The transverse-field Ising model on a 7-site fragment of the triangular lattice, at Γ = 1.5

With Pauli matrices on 7 sites, H = C − Γ Σ Xᵢ and C = Σ J ZᵢZⱼ over 9 bonds:
J = 1 on 1–2, 1–3, 1–4, 2–4, 2–5, 3–4, 3–6, 4–5, 5–7
Bound the lowest energy E₀.

Bounds are rounded outwards (lower ones down, upper ones up), and the values g(b) are rounded down before they are summed. Errors come from the printed bounds.

C is least, −5, in 8 configurations, such as {1,5,6} down, which frustrates 2–4, 3–4. So −5 − 7×1.5 = −15.5 ≤ E₀ ≤ −10.5, the energy with every X = 1. Give each site half of its bonds' energy, of size at most ½Σ|J|. Xᵢ anticommutes with that, so E₀ ≥ −2×√(1.5² + 0.5²) − 4×√(1.5² + 1.5²) − √(1.5² + 2²) ≥ −14.148. That ignores frustration. Sharing out only 0.7C, and bounding the rest by C's minimum, E₀ ≥ −0.3×5 − 2×√(1.5² + 0.35²) − 4×√(1.5² + 1.05²) − √(1.5² + 1.4²) ≥ −13.957.

No off-diagonal element is positive, so E₀ ≥ min Hψ/ψ over configurations, for any ψ > 0 (Barta). Take ψ = r^(C/2) with r = 0.77. If flipping site i raises C by 2bᵢ, then Hψ/ψ = Σ g(bᵢ) with g(b) = −b/2 − 1.5×0.77ᵇ, which is at least −2.528 at b = 4, −2.185 at 3, −1.89 at 2, −1.655 at 1, −1.5 at 0, −1.449 at −1, −1.53 at −2, −1.786 at −3, −2.268 at −4. The worst configuration at each value of C:
C | configurations | down spins of the worst | Hψ/ψ
−5 | 8 | {1,5,6} | 2g(3) + 4g(1) + g(0) ≥ −12.49
−3 | 26 | {2,3} | 2g(3) + 2g(1) + g(0) + 2g(−1) ≥ −12.078
−1 | 36 | {4,6} | g(4) + 2g(1) + 4g(−1) ≥ −11.634
1 | 30 | {1,6} | g(3) + 2g(1) + 2g(−1) + g(−2) + g(−3) ≥ −11.709
3 | 16 | {3} | g(3) + g(1) + 2g(−1) + g(−2) + 2g(−3) ≥ −11.84
5 | 6 | {1…5} | 2g(1) + 2g(−1) + 2g(−3) + g(−4) ≥ −12.048
7 | 4 | {6} | g(1) + 2g(−1) + 3g(−3) + g(−4) ≥ −12.179
9 | 2 | {} | 2g(−1) + 4g(−3) + g(−4) ≥ −12.31
So Barta's bound is E₀ ≥ −12.49.

The eigenvector certifies −11.69624 ≤ E₀ ≤ −11.69623. It has mean X ≈ 0.90, and weight ≈ 0.24 on the 8 minima of C. Optimized Barta and Rayleigh bounds, with sizes counted after symmetry, and errors from that upper end relative to the 1.19623 that it gains below −10.5:
  log ψ ∝ C (1 parameter): −12.467 (64%) and −11.664 (2.7%)
  a weight per bond (5 parameters): −12.162 (39%) and −11.673 (1.9%)
  + ZᵢZⱼ at distance 2 (9 parameters): −11.813 (9.8%) and −11.6948 (0.12%)
  + all ZᵢZⱼ (12 parameters): −11.756 (5.0%) and −11.69573 (0.042%)
  + any function of each bᵢ (16 parameters): −11.711 (1.2%) and −11.69617 (<0.01%)
Minimizing ⟨H⟩ subject only to ⟨O†O⟩ ≥ 0 needs no enumeration. It gives −11.777 (6.8%; 40 moments) with O spanned by 1 and single Paulis, −11.777 (6.8%; 72 moments) with bond ZZ too and −11.69649 (0.022%; 325 moments, 0.1 s) with all bond strings.

The two simple lower bounds at other fields, each retuned, with wC shared out among the sites and the rest bounded by C's minimum:
Γ | w | anticommutation ≥ | r | Barta ≥ | E₀ ≤
0.25 | 0.1 | −6.50 | 0.48 | −5.80 | −5.41
1 | 0.45 | −10.98 | 0.703 | −9.51 | −8.66
3 | 1 | −23.11 | 0.8616 | −22.18 | −21.65
10 | 1 | −70.68 | 0.9527 | −70.41 | −70.21